A donor in a parabolic dot and a magnetic field

The confinement has ω_x = 1, ω_y = 1 and ω_z = 1, and B = 1 lies along z. In effective atomic units and without spin, H = ½(p + A)² + ½x² + ½y² + ½z² − 1/r, with A = (−½y, ½x, 0). Enclose E, the lowest level with L_z = m = −1 and odd parity under z → −z, in the 3D continuum.

Bounds, including intermediate ones, are rounded outwards (lower ones down, upper ones up). Gaps and percentages come from the printed numbers.

In this sector H = H₀ − 1/r with H₀ = ½p² + 0.625ρ² + ½z² − 0.5, where ρ² = x² + y². Its transverse frequency is 1.118. Its spectrum in the sector starts at E₀ = 2·1.118 + 1.5·1 − 0.5 ≈ 3.236.

Dropping the harmonic terms leaves the Coulomb level n = 3, so E ≥ −1/18 − 0.5. By the diamagnetic inequality in the half-space z > 0, 0.13(p + A)² − 1/r ≥ −0.125/0.26. The rest of H is at least 2.7932, so E ≥ 2.3124. The tangent 0.625ρ² ≥ 1.1124 − 0.495/ρ² turns |m| = 1 into 0.1 and n into 2.1, so dropping the well in z, E ≥ 0.4990. Giving 0.08p² to the attraction puts its level n = 3 at −(1/18)/0.16. Then H₀ − 0.08p² starts at 3.7361·√0.84 − 0.5 ≥ 2.9241. Together, E ≥ 2.5768. From above, the trial function r² e^(−λr) with nℓ = 3d has ⟨H⟩ = 0.5λ² − (1/3)λ − 0.5 + 8/λ², and λ = 2.1 gives E ≤ 2.8191.

To prove E ≥ ε, show that H − ε has no negative eigenvalue. For a share t of the kinetic energy, write H − ε = [t(p² + λ²)/2 − 1/r] + W. The bracket is diagonal in the Sturmians, which are Coulomb functions with the common exponent λ and ⟨1/r⟩ = 1. Its entries are tλn − 1, with n = radial nodes + ℓ + 1, so only the first few are negative. If W ≥ 0, then W ≥ WP(PWP)⁻¹PW for any projector P (Aronszajn), and with P on a few Sturmians that leaves a finite matrix. For one function φ, with w = ⟨s, Wφ⟩ on each Sturmian s, the determinant changes sign, so that one negative eigenvalue is lifted, if ⟨φ, Wφ⟩ + Σw²/(tλn − 1) < 0. Sturmians left out of a table have w = 0.

Take t = 0.1266, λ = 2.5 and ε = 2.5959. Then H₀ − 0.0633p² starts at 3.73607·√0.8734 − 0.5 ≥ 2.99157. That is at least ε + tλ²/2 = 2.991525, so W ≥ 0. For the single Sturmian φ with nℓ = 3d,
  Wφ = [6.5505/r − 6.2209 + 0.625ρ² + ½z²]φ.
The table has each operator's element between s and φ at λ = 1. By scaling, w is their sum with the weights −6.2209/2.5 = −2.48836, 0.625/2.5³ = 0.04 and 0.5/2.5³ = 0.032, plus 6.5505 for s = φ.
s (nℓ) | overlap | ρ² | z² | w | tλn − 1 | w²/(tλn − 1)
3d | 3 | 24 | 18 | 0.6214 | −0.0505 | −7.646
4d | −√6/2 | −12√6 | −9√6 | 1.166 | 0.266 | 5.111
5d | 0 | 24√21/7 | 18√21/7 | 1.006 | 0.5825 | 1.737
5g | 0 | −30√14/7 | 30√14/7 | −0.1283 | 0.5825 | 0.02826
6d | 0 | −6√14/7 | −9√14/14 | −0.2053 | 0.899 | 0.04688
6g | 0 | 6√35/7 | −6√35/7 | 0.04057 | 0.899 | 0.0018
The last column and ⟨φ, Wφ⟩ = 0.6214 add up to −0.10 < 0. That lifts the bracket's only negative entry, so E ≥ 2.5959.

Now P takes all Sturmians with n ≤ N. The upper bound is Rayleigh–Ritz's in the same shells, with its own λ, and both are checked in interval arithmetic.
N | functions | λ | t | lower | upper | gap/binding | seconds, given λ
3 | 1 | 2.4 | 0.133 | 2.595 | 2.82 | 0.35 | 0.01
4 | 2 | 3 | 0.0996 | 2.5969 | 2.655 | 0.091 | 0.01
5 | 4 | 2.6 | 0.1201 | 2.5986 | 2.617 | 0.029 | 0.01
7 | 9 | 2.6 | 0.12 | 2.59880 | 2.6014 | 0.0041 | 0.01
9 | 16 | 3 | 0.09927 | 2.599026 | 2.59925 | 3.5e-4 | 0.02
12 | 30 | 5 | 0.04427 | 2.5990487 | 2.59905478 | 9.5e-6 | 0.02
16 | 56 | 5 | 0.04427 | 2.59905383 | 2.59905394 | 1.7e-7 | 0.03
With E₀ ≈ 3.236067977, the binding energy obeys 0.63701403 ≤ E₀ − E ≤ 0.63701415, and relative gaps use its lower end. The earlier lower bounds fall short of the best upper one by 495% (free atom), 45% (diamagnetic inequality), 330% (tangent), 3.5% (shared kinetic energy) and 0.50% (one-function projection). For a host like ZnSe (mass 0.16, permittivity 9) the energy unit is 53.8 meV, so this level lies about 34.3 meV below E₀ at 74.3 T.

Keeping only the lowest angular momenta, at N = 9 and the same λ, with t searched afresh:
max ℓ | its weight in ψ at N = 16 (uncertified) | lower | upper
2 | 0.9980 | 2.59898 | 2.6037
4 | 0.0019 | 2.599026 | 2.59926
6 | 2.6e-6 | 2.599026 | 2.59925

The best Ritz function's moments (uncertified), with the first trial's in brackets, are ⟨1/r⟩ ≈ 0.654 (0.700), ⟨ρ²⟩ ≈ 1.65 (1.81) and ⟨z²⟩ ≈ 1.36 (1.36).

Other levels, bounded the same way:
sector | level | lower | upper | level − E ≥ | ≤
m = 0, even in z | 1 | 0.25627 | 0.25628 | −2.34279 | −2.34277
m = 0, odd in z | 1 | 1.81030 | 1.81032 | −0.78876 | −0.78873
m = −1, even in z | 1 | 1.41097 | 1.41101 | −1.18809 | −1.18804

The sector's lowest level of H + gρ² is concave in g, and its slope is the mean ⟨ρ²⟩. So the chords between lower bounds at ±g and E ≤ 2.59905394 enclose that mean.
g | lower at g | lower at −g | mean ≥ | ≤
0.2 | 2.90790150 | 2.24004222 | 1.54 | 1.80
0.02 | 2.63182092 | 2.56579993 | 1.638 | 1.663
0.002 | 2.60235207 | 2.59575070 | 1.6490 | 1.6517
The magnetic moment is −dE/dB = 0.5 − 0.25⟨ρ²⟩, so it lies between 0.08707 and 0.08775.